Building a superpotential for an algebraic well, one function at a time

In the continuum in three dimensions, H = −∇² + V(r) (ħ = 1, mass ½), with V(r) = −4/(1 + r²)^(3/2). Bound the lowest level E with ℓ = 0 by factorizing H. Errors are relative to the binding energy.

Bounds are rounded outwards (lower ones down, upper ones up). Errors come from the printed numbers, unless stated otherwise.

For ℓ = 0 and any φ(r), let A = d/dr − 1/r + φ. On reduced radial functions H = A†A + L, where L = V + φ′ + 2φ/r − φ², so E ≥ inf L (Barta), as A†A ≥ 0. If the solution of Au = 0 has a finite norm and energy, it gives the upper bound ⟨L⟩. Maximizing inf L is a convex problem. Of 27 candidate terms, each step adds the one that does best and can be rounded and proved in interval arithmetic, with near ties going to the shorter formula. A few of the others, picked by rank, are compared with it, using unrounded and uncertified optima. The tables give each step's bounds, L at a few radii, and the time to round and prove the lower bound. Errors are measured from the middle of the node count's interval.

1. Alone, r e^(−0.5r) leaves an error of 84%. Using r/(1 + r²) instead would make it 1.1 times as large, and using r/√(0.25 + r²) instead would make it 1.5 times as large. With φ = 1.3r e^(−0.5r), L = 3.9e^(−0.5r) − 0.65r e^(−0.5r) − 4/(1 + r²)^(3/2) − 1.69r²e^(−r) ≥ −0.449, tightest at r ≈ 0.28 and 3.0.
2. Adding r e^(−r²) removes 86% of the error. That gain would be 99.9% as large with r/(1 + r²), 64% with r/√(0.25 + r²) and 32% with 1/r. With φ = 1.053r e^(−0.5r) + 0.32r e^(−r²), L = 3.159e^(−0.5r) − 0.5265r e^(−0.5r) − 4/(1 + r²)^(3/2) − 1.108809r²e^(−r) + 0.96e^(−r²) − 0.64r²e^(−r²) − 0.67392r²e^(−r(0.5 + r)) − 0.1024r²e^(−2r²) ≥ −0.273, tightest at r ≈ 0.53, 1.0 and 3.1.
3. Adding r/(1 + r²) removes 18% of the error. That gain would be 73% as large with r e^(−r), under 1% with 1/√r and under 1% with a constant. With φ = 0.8r e^(−0.5r) + 0.1r e^(−r²) + 0.48r/(1 + r²), L = 2.4e^(−0.5r) − 0.4r e^(−0.5r) + 1.44/(1 + r²) − 4/(1 + r²)^(3/2) − 0.64r²e^(−r) − 0.768r²e^(−0.5r)/(1 + r²) − 1.1904r²/(1 + r²)² + 0.3e^(−r²) − 0.2r²e^(−r²) − 0.16r²e^(−r(0.5 + r)) − 0.096r²e^(−r²)/(1 + r²) − 0.01r²e^(−2r²) ≥ −0.268, tightest at r ≈ 0.79 and 2.6.
4. Adding r/√(1 + r²) removes 70% of the error. That gain would be 54% as large with r e^(−0.2r). With φ = 0.07r e^(−0.5r) − 0.05r e^(−r²) + 0.79r/(1 + r²) + 0.5r/√(1 + r²), φ′ = 0.035(2 − r)e^(−0.5r) + 0.05(2r² − 1)e^(−r²) − 0.79(1 + r)(r − 1)/(1 + r²)² + 0.5/(1 + r²)^(3/2) and L ≥ −0.2516, tightest at r ≈ 0.88 and 2.5.
5. Adding r/(4 + r²) removes 76% of the error. That gain would be 99% as large with r/√(25 + r²). With φ = −0.1r e^(−0.5r) + 0.01r e^(−r²) + 0.688r/(1 + r²) + 0.454r/√(1 + r²) + 0.7973r/(4 + r²), φ′ = 0.05(r − 2)e^(−0.5r) + 0.01(1 − 2r²)e^(−r²) − 0.688(1 + r)(r − 1)/(1 + r²)² + 0.454/(1 + r²)^(3/2) − 0.7973(2 + r)(r − 2)/(4 + r²)² and L ≥ −0.2462, tightest at r ≈ 0, 0.93 and 2.5.

A validated node count gives −0.24447356 < E < −0.24447355.
step | lower | error | upper | error | L(0.2) | L(0.88) | L(1.7) | L(3.1) | L(7) | time
1 | −0.449 | 84% | u ∉ L² | – | −0.416 | −0.092 | −0.219 | −0.447 | −0.106 | 10 ms
2 | −0.273 | 12% | u ∉ L² | – | −0.174 | −0.270 | −0.236 | −0.272 | −0.077 | 50 ms
3 | −0.268 | 9.6% | u ∉ L² | – | −0.108 | −0.267 | −0.256 | −0.260 | −0.069 | 60 ms
4 | −0.2516 | 2.9% | −0.244429 | 0.018% | −0.1197 | −0.2509 | −0.2459 | −0.2508 | −0.2380 | 90 ms
5 | −0.2462 | 0.71% | −0.2444720 | 0.00064% | −0.2254 | −0.2461 | −0.2448 | −0.2454 | −0.2453 | 0.1 s

Refitting without one term multiplies the final unrounded error by 1.9 (r e^(−0.5r)), 1.3 (r e^(−r²)), 13 (r/(1 + r²)), 10 (r/√(1 + r²)) and 4.1 (r/(4 + r²)). At step 3 the dual optimum (uncertified), the lowest-energy distribution that these terms can't rule out, puts probabilities 0.43 and 0.57 at r ≈ 0.904 and 2.73. Its ⟨r⟩ ≈ 1.94 and ⟨V⟩ ≈ −0.795 compare with the true 1.99 and −0.816.